Ranking 4 shapes of H₇⁶⁺

Shape I: Sites 1–7 are fixed at (0,0,2), (0,2,0), (1,1,1), (1,3,3), (2,0,0), (2,2,2) and (3,1,3), in units of 1.4/√3.
Shape II: Sites 1–7 are fixed at (0,3,1), (1,0,2), (1,2,0), (2,1,1), (3,0,0), (3,2,2) and (4,3,1), in units of 1.4/√3.
Shape III: Sites 1–7 are fixed at (0,0,0), (1,1,1), (2,2,0), (3,3,1), (4,4,0), (5,5,1) and (6,6,0), in units of 1.4/√3.
Shape IV: Sites 1–7 are fixed at (0,2,1), (1,1,0), (1,3,2), (2,0,1), (3,1,2), (3,3,0) and (4,2,1), in units of 1.4/√3.
Each site holds a proton. An electron in ℝ³ has H = −½Δ − Σ Zᵢ/rᵢ in atomic units, Zᵢ being the 7 charges and rᵢ its distances to them. How do I, II, III and IV rank by the ground energy E, and by E + U with the nuclear repulsion U?

Bounds are rounded outwards (lower ones down, upper ones up). Differences and the percentage come from the printed bounds.

First, each one's point group, its repulsion, and the upper bound from an atomic orbital exp(−Zᵢrᵢ) on the best site:
I (Cs): U = 6/1.4 + 9/√(15.68/3) + 4/√(21.56/3) + 2/√(37.24/3) is in [10.2821, 10.2822]. Site 3 feels the potential 4/1.4 + 2/2.29 ≈ 3.73, and gives E ≤ −3.78.
II (C₂): U = 6/1.4 + 8/√(15.68/3) + 4/√(21.56/3) + 1/√(31.36/3) + 2/√(37.24/3) is in [10.1540, 10.1541]. Site 4 feels the potential 4/1.4 + 2/2.29 ≈ 3.73, and gives E ≤ −3.78.
III (C₂v): U = 6/1.4 + 5/√(15.68/3) + 4/√(37.24/3) + 3/√(62.72/3) + 2/√33.32 + 1/√47.04 is in [8.7564, 8.7565]. Site 4 feels the potential 2/1.4 + 2/2.29 + 2/3.52 ≈ 2.87, and gives E ≤ −3.13.
IV (C₂): U = 6/1.4 + 8/√(15.68/3) + 6/√(21.56/3) + 1/√(31.36/3) is in [10.3324, 10.3325]. Site 2 feels the potential 2/1.4 + 3/2.29 + 1/2.68 ≈ 3.11, and gives E ≤ −3.35.

By Lieb's monotonicity theorem, E can't fall if none of the 21 distances shrinks.
E(IV) ≤ E(III): sending IV's sites 1–7 to III's 2, 3, 1, 4, 5, 7, 6 stretches R₁₅ from 2.68 to 3.52, R₁₆ from 2.68 to 5.77, R₁₇ from 3.23 to 4.57, R₂₆ from 2.29 to 4.57, R₂₇ from 2.68 to 3.52, R₃₄ from 2.68 to 3.52 and 4 more.

Write E = −k²/2. Relative to −½Δ + k²/2, each k/rᵢ has the eigenvalue 1/n on the nth shell of Sturmians (hydrogen orbitals with exponent k) about its site. Raising these to 1/(N+1) past shell N can only strengthen the attraction, and dropping them only weaken it, so finite matrices enclose E (Birman–Schwinger). The table has these enclosures, and how many of the 6 pairs they order.
N | I | II | III | IV | by E | by E+U | time
2 | [−5.01, −2.58] | [−5.00, −2.55] | [−4.90, −2.11] | [−4.94, −2.52] | 0 | 0 | 50 ms
4 | [−4.21, −3.92] | [−4.17, −3.85] | [−3.71, −2.94] | [−4.06, −3.80] | 3 | 3 | 60 ms
6 | [−4.168, −4.129] | [−4.129, −4.089] | [−3.53, −3.31] | [−4.016, −3.977] | 5 | 6 | 0.2 s
8 | [−4.161, −4.145] | [−4.121, −4.105] | [−3.498, −3.438] | [−4.009, −3.994] | 6 | 6 | 0.8 s
10 | [−4.1577, −4.1497] | [−4.1181, −4.1099] | [−3.490, −3.466] | [−4.0063, −3.9986] | 6 | 6 | 3.4 s

With the best bounds above, the differences in E are II − I in [0.031, 0.048], IV − II in [0.103, 0.120] and III − IV in [0.508, 0.541]. So I < II < IV < III. The widest enclosure is 3.6% of the least difference between I and III, 0.6597. Despite a smaller U, I binds the electron better than IV and II binds the electron better than IV. The differences in E + U are II − III in [0.745, 0.778], I − II in [0.080, 0.097] and IV − I in [0.193, 0.210]. So III < II < I < IV.